20 spin-polarized electrons on Haldane's sphere at 2l = 30 with softened Coulomb repulsion

N = 20 spin-polarized electrons share the 31 orbitals of one Landau level on a sphere, a finite shell with l = 15. That is the value 2l = (3/2) N of the conjugate Laughlin ν = 2/3 state. With n_m the number of pairs of angular momentum 2l − m (m odd), and Haldane's pseudopotentials V_m as coefficients,
H = 0.3995 n₁ + 0.2786 n₃ + 0.2277 n₅ + 0.199 n₇ + 0.1803 n₉ + 0.1672 n₁₁ + 0.1575 n₁₃ + 0.1501 n₁₅ + 0.1445 n₁₇ + 0.1401 n₁₉ + 0.1366 n₂₁ + 0.1341 n₂₃ + 0.1322 n₂₅ + 0.1309 n₂₇ + 0.1302 n₂₉.
These are the rounded values for 1/√(r² + 1) (in units of e²/εℓ) in the n = 0 Landau level, with r the chord in magnetic lengths ℓ and radius √15. There is no neutralizing background. Bound the ground-state energy E.

Bounds are rounded outwards (lower ones down, upper ones up), and the certificate's constant down. Gaps come from the printed numbers.

The 15 numbers n_m ≥ 0 sum to 190. Spread evenly over the pair states they give 40.366, the mean energy of all 8.5×10⁷ states. The occupations 1110000111111111100000011111110 of the L_z orbitals give E ≤ 39.629. An unrestricted determinant (0.4 s) gives E ≤ 39.484. Gaps to the best upper bound are given as shares of the 0.882 gained below that mean.

Minimizing ⟨H⟩ over mean n_m, under conditions that every state obeys, bounds E from below. The rank-k density multipole has the square G_k = 20 + 2 Σ R_k(m) n_m ≥ 0, where the 6j symbol in R_k(m) = 31(−1)^m{15 15 30−m; 15 15 k} makes it a polynomial in x = (30 − m)(31 − m)/480 − 1: R₁ = x, R₂ = (480 x² + x − 160)/319. The eleven holes form h_m = n_m − (9/31) w_m ≥ 0 pairs in a channel of w_m states, so n₁ ≥ 531/31, n₃ ≥ 495/31, n₅ ≥ 459/31 and so on.
With G₁ alone, the minimum 34.036 has n₉ ≈ 173.17 and n₁₁ = 690/41, where R₁ ≈ −0.038, −0.208 and G₁ = 0. Dually, with rounded multipliers, every V_m ≥ 0.1831 + 0.0767 R₁, and Σ R_k n_m ≥ −10, so E ≥ 190·0.1831 − 10·0.0767 ≥ 34.022.
With G₁ and G₂ alone, the minimum 36.683 has n₅ ≈ 72.09, n₇ ≈ 71.47 and n₂₉ = 418/9, where R₂ ≈ −0.312, −0.467, 0.988 and G₁ = G₂ = 0. Dually, again with rounded multipliers, every V_m ≥ 0.2009 + 0.1104 R₁ + 0.0396 R₂, so E ≥ 190·0.2009 − 10·0.1500 ≥ 36.671.
With G₁, …, G₃ alone, the minimum 38.174 has n₃ ≈ 47.34, n₅ ≈ 52.38, n₁₅ ≈ 2.29 and n₁₇ ≈ 87.99, where R₃ ≈ −0.388, −0.426, 0.440, 0.337 and G₁ = G₂ = G₃ = 0.
With G₁, …, G₄ alone, the minimum 38.592 has n₁ ≈ 0.728, n₃ ≈ 73.77, n₁₁ ≈ 12.59, n₁₃ ≈ 82.26 and n₂₉ ≈ 20.65, where R₄ ≈ −0.174, −0.403, 0.230, −0.034, 0.958 and G₁ = G₂ = G₃ = G₄ = 0.
Each row gives the bound, and the multipole that its minimum violates most, both from unrounded n_m.
conditions | E ≥ | gap | worst multipole | time
G_k, k ≤ 1 | 34.036 | 618% | G₂ = −168 | <1 ms
G_k, k ≤ 2 | 36.683 | 318% | G₃ = −164 | 1 ms
G_k, k ≤ 3 | 38.174 | 149% | G₄ = −98 | 2 ms
G_k, k ≤ 4 | 38.592 | 101% | G₅ = −99 | 3 ms
G_k, k ≤ 5 | 38.950 | 61% | G₂₂ = −36 | 3 ms
G_k, k ≤ 6 | 38.992 | 56% | G₁₁ = −45 | 4 ms
G_k, k ≤ 8 | 38.992 | 56% | G₁₁ = −45 | 5 ms
G_k, k ≤ 10 | 38.995 | 55% | G₁₁ = −43 | 7 ms
G_k, k ≤ 12 | 39.012 | 54% | G₁₃ = −39 | 10 ms
G_k, k ≤ 16 | 39.053 | 49% | G₁₉ = −6.2 | 20 ms
G_k, k ≤ 20 | 39.054 | 49% | G₂₄ = −4.6 | 30 ms
G_k, k ≤ 28 | 39.055 | 49% | all ≥ 0 | 30 ms
all G_k, holes | 39.198 | 32% | all ≥ 0 | 70 ms
Onsager's choice, subtracting the potential's own multipole expansion, gives 38.756 (gap 83%).

A rounded certificate for the full linear program subtracts
0.06661 G₁ + 0.03443 G₂ + 0.01341 G₃ + 0.00294 G₄ + 0.00001 G₇ + 0.00029 G₁₄ + 0.00081 G₁₅ + 0.00138 G₁₆ + 0.00097 G₁₇ + 0.03925 h₁ + 0.0004 h₉ + 0.00083 h₁₁ + 0.00028 h₂₁ + 0.00035 h₂₅
from H, leaving the constant −1.727632 and pair energies ≥ 0.215384. So E ≥ 190·0.215384 − 1.727632 ≥ 39.195. The best trial state's excess of 0.289 over that sits, by unrounded values, in h₁ (27%), G₂ (24%), G₃ (17%), G₁ (16%) and G₄ (6%), with the other 10% in smaller terms. The unrounded certificate, which isn't printed, proves the stronger 39.198.

For cubic O, O†O + OO† has no three-body part, so it constrains the n_m too. Its positivity for O = a†a†a† (T1: 41 blocks up to 5×5, 90 ms) gives 39.199 (gap 32%). Adding O = a†a†a (T2: 45 blocks up to 15×15, 0.3 s) gives 39.256 (gap 26%). In all, 39.256 ≤ E ≤ 39.484, with the lower bound from the run with T2, whose own certificate isn't printed.

The mean n_m for m ≤ 19 at each optimum, and the structure factor from all the unrounded n_m (uncertified):
m | x | spread evenly | linear program | + T1, T2 | best trial
1 | 0.81 | 24.11 | 17.13 | 17.13 | 19.14
3 | 0.58 | 22.47 | 21.26 | 25.78 | 23.83
5 | 0.35 | 20.84 | 35.26 | 24.23 | 23.80
7 | 0.15 | 19.20 | 15.34 | 19.32 | 19.31
9 | −0.04 | 17.57 | 12.48 | 16.21 | 16.12
11 | −0.21 | 15.94 | 11.32 | 15.08 | 15.22
13 | −0.36 | 14.30 | 14.74 | 14.53 | 15.05
15 | −0.50 | 12.67 | 21.92 | 13.53 | 14.02
17 | −0.62 | 11.03 | 12.25 | 11.87 | 11.87
19 | −0.73 | 9.40 | 7.80 | 9.87 | 9.41
G_k/20 for k = 1, …, 12, linear program: 0, 0, 0, 0, 0.75, 1.97, 0, 0.12, 0.44, 0.60, 0.64, 1.10.
+ T1, T2: 0.00, 0.01, 0.05, 0.19, 0.76, 0.92, 0.68, 0.59, 0.53, 0.47, 0.41, 0.35.
Best trial: 0.03, 0.10, 0.18, 0.29, 0.58, 0.89, 0.48, 0.48, 0.49, 0.47, 0.43, 0.39.

Adding ⟨H⟩ ≤ 39.484 and extremizing each quantity proves that every ground state has 17.12 ≤ ⟨n₁⟩ ≤ 21.31, 16.68 ≤ ⟨n₃⟩ ≤ 31.21, 2.82 ≤ ⟨G₆⟩ ≤ 33.00 and G₁ ≤ 3.32. As L(L + 1) = 240 G₁, its angular momentum is L ≤ 27, out of a possible 110.